Casimir inequalities for the spin-1 Heisenberg isosceles triangular tube

Each cell n ∈ ℤ has spins aₙ, bₙ and cₙ of length 1 (ħ = 1), and

H = Σₙ [4 (aₙ·aₙ₊₁ + bₙ·bₙ₊₁ + cₙ·cₙ₊₁) + aₙ·bₙ + bₙ·cₙ + 8 aₙ·cₙ].

Bound the ground-state energy per cell, e, in exact rationals by adding angular momenta.

Bounds and percentage ranges are rounded outwards (lower ends down, upper ends up). The gap and percentages come from the printed bounds.

Averaged over n, let x = ⟨aₙ·aₙ₊₁ + cₙ·cₙ₊₁⟩/2, y = ⟨bₙ·bₙ₊₁⟩, z = ⟨aₙ·bₙ + bₙ·cₙ⟩/2 and u = ⟨aₙ·cₙ⟩, so that e = 8x + 4y + 2z + 8u. A block here is two groups of spins, with one coupling inside each and one between them. The pairs in a group of total length A add up to [A(A + 1) − Σs(s + 1)]/2, and groups of lengths A ≥ B have a scalar product in [−B(A + 1), AB]. A block's lowest level, averaged over its images under the lattice's symmetries, is a linear inequality on the means, and a linear program combines these.

Single bonds give x ≥ −2, y ≥ −2, z ≥ −2 and u ≥ −2, so e ≥ −16 − 8 − 4 − 16 = −44.

Blocks of three spins:
- a₂·(a₁ + a₃) ≥ −1×(2 + 1), so x ≥ −3/2 (the last optimum had −2).
- a₁·(c₁ + a₂) ≥ −1×(2 + 1), so x + u ≥ −3 (was −4).
- b₂·(b₁ + b₃) ≥ −1×(2 + 1), so y ≥ −3/2 (was −2).
- With a₁ + c₁ of length 0, 1 or 2, b₁·(a₁ + c₁) + 2 a₁·c₁ is at least 0 − 4 = −4, −2 − 2 = −4 or −3 + 2 = −1, so z + u ≥ −2 (was −4).
Then e = 2x + 6(x + u) + 4y + 2(z + u) ≥ −3 − 18 − 6 − 4 = −31. An optimal point is x = −3/2, y = −3/2, z = −1/2, u = −3/2.

Blocks of four spins:
- a₂·(a₁ + c₂ + a₃) ≥ −1×(3 + 1), so 2x + u ≥ −4 (was −9/2).
Then e = 4(x + u) + 2(2x + u) + 4y + 2(z + u) ≥ −12 − 8 − 6 − 4 = −30. An optimal point is x = −1, y = −3/2, z = 0, u = −2. Such blocks of five or six gain nothing in x, y, z and u alone.

All two-group blocks of up to six among seven consecutive spins (ordered a₁, b₁, c₁, a₂, …), with 10 unknowns, stay at −30.

From above, take products of blocks in which two groups at full length are coupled to their least total spin. The projection theorem gives the moments, and a bond between blocks has their product. Periods of 1, 2 and 3 cells were searched.
- Single spins, repeated every two cells: point a₁, b₂, c₂ up and b₁, c₁, a₂ down. Then x = −1, y = −1, z = (−2×1 + 2×1)/4 = 0 and u = −1, so e ≤ −20.
- Pairs: nothing lower was found.
- Up to four spins, repeated every two cells: couple a₁ + c₂ (spin 2) with c₁ + a₂ (spin 2) to a singlet, so that, for example, ⟨a₁·c₁⟩ = −3/2; point b₁ up and b₂ down. Then x = (−2×3/2 + 2×0)/4 = −3/4, y = −1, z = 0 and u = −3/2, so e ≤ −22.

Numerically, weighted clusters of 8 spins certify e ≥ −28.393 (0.3 s for the best cluster tried), and a matrix-product state of bond dimension 32 certifies e ≤ −26.368 (2 s). The gap between the rational bounds −30 and −22 is 8.00, about 30% of |e| ≈ 26.368. By the numerical bounds, the rational lower bound's own error is 20 to 46% of that gap.

The matrix-product state has x = −1.018, y = −1.366, z = −0.036 and u = −1.586 (uncertified). Its excess over −30, which includes its own error, is the sum of each inequality's slack times its multiplier:

inequality | slack | multiplier | product
x + u ≥ −3 | 0.396 | 4 | 1.584
2x + u ≥ −4 | 0.378 | 2 | 0.756
y ≥ −3/2 | 0.134 | 4 | 0.536
z + u ≥ −2 | 0.378 | 2 | 0.756

These products, from the rounded means, add up to 3.632.

With coupling J on the u bonds, e = 8x + 4y + 2z + Ju. Other blocks then matter too:
- With a₁ + c₁ of length 0, 1 or 2, 2 b₁·(a₁ + c₁) + a₁·c₁ is at least 0 − 2 = −2, −4 − 1 = −5 or −6 + 1 = −5, so 4z + u ≥ −5.
- b₂·(b₁ + a₂ + b₃) ≥ −1×(3 + 1), so 2y + z ≥ −4.

J | optimal x, y, z, u | e ≥
0 to 6 | −3/2, −3/2, −1, −1 | −20 − J
6 to 16 | −1, −3/2, 0, −2 | −14 − 2J